A strict-correlation bound on the ground state of three electrons hopping on 10 sites of a square lattice

A finite lattice model has three spin-polarized electrons, at most one per site. The sites are A (3,0), B (2,1), C (3,1), D (4,1), E (5,1), F (0,2), G (1,2), H (2,2), J (3,2), K (1,3):

        A
      B C D E
  F G H J
    K

The softened Coulomb pair energy 120/√(r² + 1) is rounded to w = 85, 69, 54, 49, 40, 38, 36, 32, 28, 26, 23 at squared distances r² = 1, 2, 4, 5, 8, 9, 10, 13, 17, 20, 26. A trap 4r² around B gives the rounded site energies v = A 8, B 0, C 4, D 16, E 36, F 20, G 8, H 4, J 8, K 20. With n_i counting the particles on site i, the Hamiltonian is Ĥ = T + Σ v_i n_i + W, where W is the total repulsion and T hops with amplitude −t = −15 along the bonds AC, BC, BH, CD, CJ, DE, FG, GH, GK, HJ. E₀ is its lowest eigenvalue.

Bounds are rounded outwards (lower ones down, upper ones up). Gaps come from the printed numbers.

The pair energies are
   B  C  D  E  F  G  H  J  K
A 69 85 69 49 32 40 49 54 32
B    85 54 38 49 69 85 69 49
C       85 54 36 49 69 85 40
D          85 28 36 49 69 32
E             23 28 36 49 26
F                85 54 38 69
G                   85 54 85
H                      85 69
J                         49

Upper bounds. Without hopping, the best configuration (list of occupied sites) is AFJ, with repulsion 32 + 54 + 38 = 124 and site energy 36, so E₀ ≤ 160. A trial vector from diagonalizing 120 states gives E₀ ≤ 108.34, with ⟨n⟩ = A 0.12, B 0.29, C 0.31, D 0.41, E 0.54, F 0.42, G 0.40, H 0.20, J 0.15, K 0.16. Gaps are relative to the 51.66 that hopping gains.

Lower bounds. For any potential u, Ĥ = (T + Σ (v_i + u_i) n_i) + (W − Σ u_i n_i). The first part describes free fermions, and is at least the sum of its lowest filled levels, which are rounded down here. The second is classical, and is at least its minimum over the 120 configurations.
1. Take u = 0. The filled levels sum to −31.18 − 15.42 − 2.04 = −48.64. The classical minimum is 104, at AEF. So E₀ ≥ 55.36 (gap 103%).
2. Take u = −v, which leaves bare hopping. The filled levels sum to −36.41 − 25.44 − 15.00 = −76.85. The classical minimum is 124 + 36 = 160, at AFJ. So E₀ ≥ 83.15 (gap 49%).
3. Take the mean field of the trial occupations, Σ_{j≠i} w_ij ⟨n_j⟩, rounded and shifted: u = (46, 53, 59, 40, 0, 7, 36, 64, 62, 34). The filled levels sum to 14.55 + 23.47 + 31.24 = 69.26. The classical minimum is 135 − 142 = −7, at AJK. So E₀ ≥ 62.26 (gap 89%).
4. Maximize over u, which is Kohn–Sham theory with the strictly correlated functional, and round: u = (20, 41, 39, 22, 0, 3, 27, 41, 36, 7). The filled levels sum to 2.94 + 8.12 + 22.20 = 33.26. The classical minimum is 124 − 59 = 65, at AFJ (tied with AGJ, BDF, BDK, BEK, CEG and DFH). So E₀ ≥ 98.26 (gap 20%).

Before u is rounded, mixtures of the free ground states and of the classical minima share one density, A 0.17, B 0.21, C 0.36, D 0.44, E 0.39, F 0.40, G 0.41, H 0.26, J 0.17, K 0.20 (uncertified; rounding makes them total 3.01). The determinant of the filled levels is itself a trial state, with energy at most 111.7. The gap of 10.08 has two sources: the trial vector lies 2.06 above step 4's sum of levels and 8.02 above its classical minimum. Eight of the vector's likeliest configurations are
configuration | repulsion W | Σu | W − Σu above its minimum | probability
CEG | 54 + 49 + 28 = 131 | 66 | 0 | 0.083
CEF | 54 + 36 + 23 = 113 | 42 | 6 | 0.061
BDF | 54 + 49 + 28 = 131 | 66 | 0 | 0.056
BEF | 38 + 49 + 23 = 110 | 44 | 1 | 0.056
BEG | 38 + 69 + 28 = 135 | 68 | 2 | 0.056
BDG | 54 + 69 + 36 = 159 | 90 | 4 | 0.048
DFH | 28 + 49 + 54 = 131 | 66 | 0 | 0.047
CDG | 85 + 49 + 36 = 170 | 88 | 17 | 0.037

Changing the hopping, with u optimized anew and each gap relative to that hopping's gain:
t | E₀ ≥, with u = 0 | E₀ ≥, best u | E₀ ≤ | gap
2 | 108.6 | 157.86 | 158.84 | 84%
5 | 98.6 | 146.63 | 153.10 | 94%
15 | 55.3 | 98.26 | 108.34 | 20%
50 | −118.3 | −77.70 | −66.62 | 4.9%
200 | −884.2 | −843.74 | −832.97 | 1.1%